Replacing the long-range repulsion in the 2-vinylallyl anion by a short-range lower bound

The neutral parent is C₅H₇, with the SMILES [CH2]C(=C)C=C. Its five carbons, numbered in that order, have one π orbital each, and the four bonds are 1–2–3, 4–5 and 2–4. The Hamiltonian is H = −t Σ hᵢⱼ + U Σ nᵢ↑nᵢ↓ + Σ Vᵢⱼ(nᵢ − 1)(nⱼ − 1), where hᵢⱼ = Σσ (c†ᵢσ cⱼσ + h.c.) hops along a bond. Here t = 2.4 eV and U = 11.13 eV. The geometry is idealized as flat, with bonds of 1.4 Å and 120° angles; 1–2–4–5 is trans. The last sum has each pair of atoms once. At r Å apart, Vᵢⱼ is the Mataga–Nishimoto form U/(1 + Ur/14.4) rounded to 0.01 eV, which at the shortest distances gives 5.35 eV at 1.40 Å, 3.87 eV at 2.425 Å and 3.52 eV at 2.80 Å.

E₀ is the lowest energy of this finite Pariser–Parr–Pople model with six π electrons. How much of the repulsion can a short-range model keep, while staying below it as an operator?

Bounds are rounded outwards (lower ones down, upper ones up), and the uniform repulsion W is rounded down. Errors come from the printed numbers.

Up to one-body terms the repulsion is ½Σᵢⱼ Vᵢⱼnᵢnⱼ, with Vᵢᵢ = U. Its rows are:
atom 1: 11.13, 5.35, 3.87, 3.87, 2.88
atom 2: 5.35, 11.13, 5.35, 5.35, 3.87
atom 3: 3.87, 5.35, 11.13, 3.87, 3.52
atom 4: 3.87, 5.35, 3.87, 11.13, 5.35
atom 5: 2.88, 3.87, 3.52, 5.35, 11.13

Put xᵢ = nᵢ − ρᵢ, with ρ = (1.39, 1.13, 1.37, 0.99, 1.12) rounded from the density of H's numerical ground state, so that Σxᵢ = 0; all eigenvalues below are on such neutral vectors. If V − W is positive semidefinite on them, dropping ½x·(V − W)x can only lower the energy. This is Onsager's argument, and it leaves the repulsion W and a one-body potential. The simpler model's ground state, tried in the full H, also gives an upper bound. A uniform on-site W can be as large as V's least eigenvalue, 4.827 eV, whose charge pattern is (0.22, −0.73, 0.29, 0.51, −0.29). With W = 4.82 eV, the dropped term's mean in H's numerical ground state is spread over V's eigenvectors as follows.

eigenvalue v | ⟨x²⟩ along it | ½(v − 4.82)⟨x²⟩
4.827 | 0.5922 | 0.002
5.983 | 0.4795 | 0.279
7.260 | 0.3351 | 0.409
9.138 | 0.1288 | 0.278

A small semidefinite program then chooses, for each of two ranges, a W that is positive semidefinite on neutral vectors and makes that mean nearly least, and V − W ⪰ 0 is checked exactly after rounding. The table has each entry where some W isn't 0.

atom or pair | V | W on-site | W up to one bond
1 | 11.13 | 7.49 | 7.10
2 | 11.13 | 3.83 | 5.67
3 | 11.13 | 6.60 | 6.63
4 | 11.13 | 4.98 | 7.37
5 | 11.13 | 5.39 | 8.57
1–2 | 5.35 | 0 | 0.69
2–3 | 5.35 | 0 | 0.50
2–4 | 5.35 | 0 | 0.77
4–5 | 5.35 | 0 | 2.47

Each interacting model's energy is certified by Cholesky factorization in every spin sector, in about 0.01 s. The best determinant found, which breaks spin symmetry with |n↑ − n↓| up to 0.66, gives 3.142 eV, which is 1.067 eV above the last row's upper bound. Errors are measured from that bound, as shares of this correlation energy.

W | largest eigenvalue of V − W | dropped term's mean in H's state | Σ⟨nᵢ↑nᵢ↓⟩ in the simpler model | E₀ ≥ | E₀ ≤ | lower bound's error
none (Hartree) | 9.14 | 4.669 | 2.23 | −3.889 | 12.545 | 559%
uniform on-site | 4.32 | 0.968 | 1.47 | 1.033 | 2.166 | 98%
on-site | 3.58 | 0.461 | 1.44 | 1.561 | 2.145 | 48%
up to one bond | 0.68 | 0.137 | 1.44 | 1.934 | 2.078 | 13%
all of V | 0.00 | 0.000 | 1.43 | 2.074 | 2.075 | –

Cutting V off in the fluctuations x, while keeping the one-body potential, isn't safe. Taking U alone or U and the bonds' Vᵢⱼ as W leaves least eigenvalues of −6.30 and −6.27 eV in V − W, and gives energies of about 5.424 and 2.232 eV, both above E₀.